Lower bounds from spin-reflection positivity for a 12-site piece of the triangular lattice in the attractive Hubbard model

The sites, with one orbital each, lie on a triangular grid:

   1   2
 3   4   5   6
   7       8   9  10
        11  12

The 19 nearest-neighbour bonds are 1–2, 3–4–5–6, 8–9–10, 11–12, 1–3, 1–4, 2–4, 2–5, 3–7, 4–7, 5–8, 6–8, 6–9, 8–11, 8–12 and 9–12. The Hamiltonian is H = −t Σ hᵢⱼ + U Σ nᵢ↑nᵢ↓, where hᵢⱼ = Σσ (c†ᵢσ cⱼσ + h.c.) hops along a bond. Here t = 1 and U = −2, so energies are in units of t.

E(N) is the lowest energy of this finite lattice model with N electrons. We certify E(8) and its even neighbours.

Bounds are rounded outwards (lower ones down, upper ones up), unless marked ≈. Differences and percentages come from the printed numbers.

Every multiplet of 8 electrons has a state with four of each spin. Its amplitudes form a 495×495 matrix W, indexed by the up and down occupations a and b. H acts as L(W) = TW + WT + D∘W, where T is the one-body operator for four spinless fermions, ∘ multiplies entries and D(a, b) = −2a·b. So D is minus a Gram matrix.

Replacing a Hermitian W by |W| can't raise that term and changes no other, so some lowest state has W₀ ⪰ 0 (Lieb). If W ≻ 0 and L(W) ⪰ eW, then E(8) tr(W₀W) = tr(W₀L(W)) ≥ e tr(W₀W). This matrix form of Barta's bound needs only 495×495 factorizations for 245,025 amplitudes. The one-electron levels are −3.533, −2.974, −1.197, −0.832, −0.477, 0.203, 0.679, 1.155, 1.476, 1.552, 1.745 and 2.202. W = 1 has L(W) = 2T − 8, so the lowest four give e ≈ 2×(−8.536) − 8 = −25.072. The best determinant found gives −19.95841 and a converged Lanczos vector −20.49599. Errors below are measured from the latter, as shares of the correlation energy between the two, 0.53758.

The matrix exp(−βT) is a number-projected BCS state, and multiplying its entries by exp(−gD), a Gutzwiller factor, keeps it positive. With tr W² = 1 and δ = 10⁻⁷ added to the diagonal, the largest e and the Rayleigh quotient bracket E(8) (a dash is below −100):

β | g = 0 | g = 0.05 | g = 0.1 | g = 0.2 | g = 0.3
0.3 | [−22.1, −16.7] | [−22.2, −16.2] | [−22.4, −15.7] | [−22.7, −14.7] | [−23.0, −13.7]
0.5 | [−21.25, −18.9] | [−21.37, −18.7] | [−21.6, −18.3] | [−21.9, −17.4] | [−22.2, −16.4]
0.7 | [−59, −19.72] | [−21.6, −19.66] | [−21.10, −19.50] | [−21.42, −18.9] | [−21.8, −18.0]
1.5 | [–, −20.00] | [−52, −20.21] | [−26.5, −20.32] | [−21.41, −20.22] | [−21.32, −19.71]
3 | [–, −19.93] | [−66, −20.18] | [−52, −20.34] | [−46, −20.35] | [−46, −19.96]
10 | [–, −19.86] | [–, −20.12] | [–, −20.29] | [–, −20.32] | [–, −19.95]

The best lower bound here, at β = 0.7 and g = 0.1, errs by 112%, and the best upper bound, at β = 3 and g = 0.2, by 27%. The latter state's own lower bound is worse than that of W = 1. Lanczos vectors grown from W = 1 needn't be positive, so δ is tuned for their lower bounds.

steps | least eigenvalue of W | δ | E(8) ≥ | error | E(8) ≤ | error
4 | −0.03 | 0.1 | −22.33 | 341% | −18.451 | 380%
8 | −0.009 | 0.1 | −21.19 | 129% | −20.253 | 45%
12 | −0.007 | 0.1 | −22.26 | 328% | −20.442 | 10%
16 | −0.001 | 0.01 | −21.49 | 185% | −20.484 | 2.2%
24 | −3×10⁻⁴ | 0.003 | −21.55 | 196% | −20.49534 | 0.12%
32 | −4×10⁻⁵ | 10⁻⁴ | −20.567 | 13% | −20.49597 | 0.0037%

After 97 Lanczos steps, W's eigenvalues begin 0.916, 0.244, 0.153, 0.141 and 0.116, and three of the 495 are below 10⁻⁷. With δ = 10⁻⁹ it proves −20.49600 ≤ E(8) ≤ −20.49599, in 2.2 s. Other sectors go the same way.

N | size of W | free electrons | E(N) ≥ | E(N) ≤ | E(N) − E(N − 2)
2 | 12 | −7.066 | −7.3936 | −7.3935 | –
4 | 66 | −13.014 | −14.0286 | −14.0285 | [−6.6351, −6.6349]
6 | 220 | −15.408 | −17.5179 | −17.5178 | [−3.4894, −3.4892]
8 | 495 | −17.072 | −20.4960 | −20.4959 | [−2.9782, −2.9780]
10 | 792 | −18.026 | −23.0285 | −23.0284 | [−2.5326, −2.5324]
12 | 924 | −17.620 | −24.6319 | −24.6318 | [−1.6035, −1.6033]

So at N = 8 the next pair costs 0.4454 to 0.4458 more than the last, against 0.710 for free electrons.